The monomer–dimer gas on a two-dimensional net with coordination 3, 4 and 6

The infinite net has sites A, B, C and D in each cell (r₁,r₂). The bonds are A–B, A–B(−1,0), A–D(0,−1), B–C, B–C(1,0), B–D, B–D(0,−1), C–D and their translates, where a bare letter means cell 0. Dimers cover bonds, no two sharing a site, with activity z = 1. Bound the pressure p = lim (ln Z)/N per site.

Bounds are rounded outwards (lower ones down, upper ones up). Gaps and percentages come from the printed numbers.

By Heilmann–Lieb the matching polynomial's roots are real, with squares x ≤ 4(6 − 1) = 20. So p is the mean of g(x) = ½ ln(1 + x), whose derivatives alternate in sign. By Godsil, ⟨xᵏ⟩ counts closed walks of length 2k on the tree of self-avoiding paths.

From A or C, the paths of 1, 2, … steps number 3, 13, 34, 102, 290, and the closed walks of 2, 4, … steps 3, 3² + 2×5 + 3 = 22, 3³ + 2×3×13 + 2×5² + 3² + 34 = 198, then 1934 and 19764.
From B, the paths of 1, 2, … steps number 6, 14, 46, 126, 356, and the closed walks of 2, 4, … steps 6, 6² + 4×2 + 2×3 = 50, 6³ + 2×6×14 + 4×2² + 2×3² + 46 = 464, then 4578 and 47000.
From D, the paths of 1, 2, … steps number 4, 14, 38, 114, 320, and the closed walks of 2, 4, … steps 4, 4² + 2×2 + 2×5 = 30, 4³ + 2×4×14 + 2×2² + 2×5² + 38 = 272, then 2670 and 27388.
With two rings of 3 bonds per cell, the mean first departs from that on the tree of all non-reversing paths at k = 3: 286 − 6×2/4 = 283.

For k = 0, 1, …, the moments mₖ = ⟨xᵏ⟩ begin 1, 4, 31, 283, 2779, 28479, 300295, 3232107. The means of (20 − x)xᵏ begin 16, 49, 337, 2881, 27101, 269285.

A Gauss, Radau or Lobatto rule replaces the spectrum by a few weighted nodes with the same moments up to order K, fixing none, one or both ends of x's range as nodes. The others are the roots of a polynomial that is orthogonal under the weight which vanishes at those ends. The rule integrates a Hermite interpolant of g, whose remainder has one sign, so rules with a node at 0 give lower bounds and the others upper bounds.
K = 1: Lobatto gives (4/5) g(0) + (1/5) g(20), so p ≥ 0.304.
   Gauss gives g(4), so p ≤ 0.805.
K = 2: Radau gives (15/31) g(0) + (16/31) g(31/4), so p ≥ 0.559.
   Radau gives (256/271) g(49/16) + (15/271) g(20) ≈ 0.6621 + 0.0843, so p ≤ 0.747.
K = 3: Lobatto gives 0.4438 g(0) + 0.5429 g(337/49) + 0.01330 g(20) ≈ 0 + 0.560 + 0.020, so p ≥ 0.580.
   Gauss, from the roots of 5x² − 53x + 57, gives 0.6591 g((53 − √1669)/10) + 0.3409 g((53 + √1669)/10) ≈ 0.262 + 0.399, so p ≤ 0.661.
K = 4: Radau, from the roots of 57x² − 781x + 2020, gives (663/2020) g(0) + 0.4247 g(3.460) + 0.2471 g(10.24) ≈ 0 + 0.3175 + 0.2989, so p ≥ 0.616.
   Radau, from the roots of 997x² − 9861x + 9200, gives 0.6256 g(1.043) + 0.37124 g(8.848) + 0.0031455 g(20) ≈ 0.223 + 0.425 + 0.005, so p ≤ 0.653.
K = 5: Lobatto, from the roots of 300x² − 3881x + 9053, gives 0.30807 g(0) + 0.41676 g(3.053) + 0.27439 g(9.883) + 0.00077868 g(20) ≈ 0 + 0.2916 + 0.3275 + 0.0012, so p ≥ 0.620.
   Gauss, from the roots of 663x³ − 11239x² + 46336x − 24564, gives 0.508493 g(0.61994) + 0.308263 g(5.536) + 0.183244 g(10.796) ≈ 0.12265 + 0.28935 + 0.22610, so p ≤ 0.639.
K = 6: Radau, from the roots of 18423x³ − 366222x² + 2026355x − 2593424, gives 0.2418 g(0) + 0.362773 g(1.82854) + 0.25254 g(6.9119) + 0.14286 g(11.138) ≈ 0 + 0.18860 + 0.26117 + 0.17831, so p ≥ 0.6280.
   Radau, from the roots of 1282917x³ − 20804538x² + 80332805x − 38828876, gives 0.48916 g(0.56243) + 0.3058292 g(5.097564) + 0.204831 g(10.5566) + 0.0001787 g(20) ≈ 0.109142 + 0.276453 + 0.250637 + 0.000272, so p ≤ 0.6366.

Gaps are relative to the last row's midpoint, p ≈ 0.631, and some odd K are skipped.
K | p ≥ | p ≤ | gap/p
6 | 0.6280 | 0.6366 | 1.4%
7 | 0.6289 | 0.6332 | 0.68%
8 | 0.6305 | 0.6328 | 0.36%
10 | 0.63115 | 0.63173 | 0.092%
12 | 0.63131 | 0.63148 | 0.027%
14 | 0.631365 | 0.631409 | 0.0070%
These rules and 14 exact moments took 0.8 s. The Mayer series begins 2 − 31/4 + 283/6 − 2779/8 ≈ −306.0, with growing terms. Over a range of z, K = 8 gives:
z | p ≥ | p ≤
1/4 | 0.290134 | 0.290155
1/2 | 0.44144 | 0.44174
1 | 0.6305 | 0.6328
2 | 0.8517 | 0.8614
4 | 1.096 | 1.125
10 | 1.443 | 1.518

The covered share of the sites is ρ = ⟨zx/(1 + zx)⟩. Its derivatives in x alternate too, and the rules without the top node are Padé approximants. These are the first few.
ρ ≤ 4z/(1 + 4z) = 0.8000
ρ ≥ 16z/(4 + 31z) ≥ 0.4571
ρ ≤ (20z + 57z²)/(5 + 53z + 57z²) ≤ 0.6696
ρ ≥ (228z + 1357z²)/(57 + 781z + 2020z²) ≥ 0.5545
ρ ≤ (2652z + 24403z² + 24564z³)/(663 + 11239z + 46336z² + 24564z³) ≤ 0.6235
K = 14 gives 0.59964 ≤ ρ ≤ 0.60000. The Bethe approximation, which ignores rings, gives p ≈ 0.6339, and that lies 0.39% of p above the upper bound.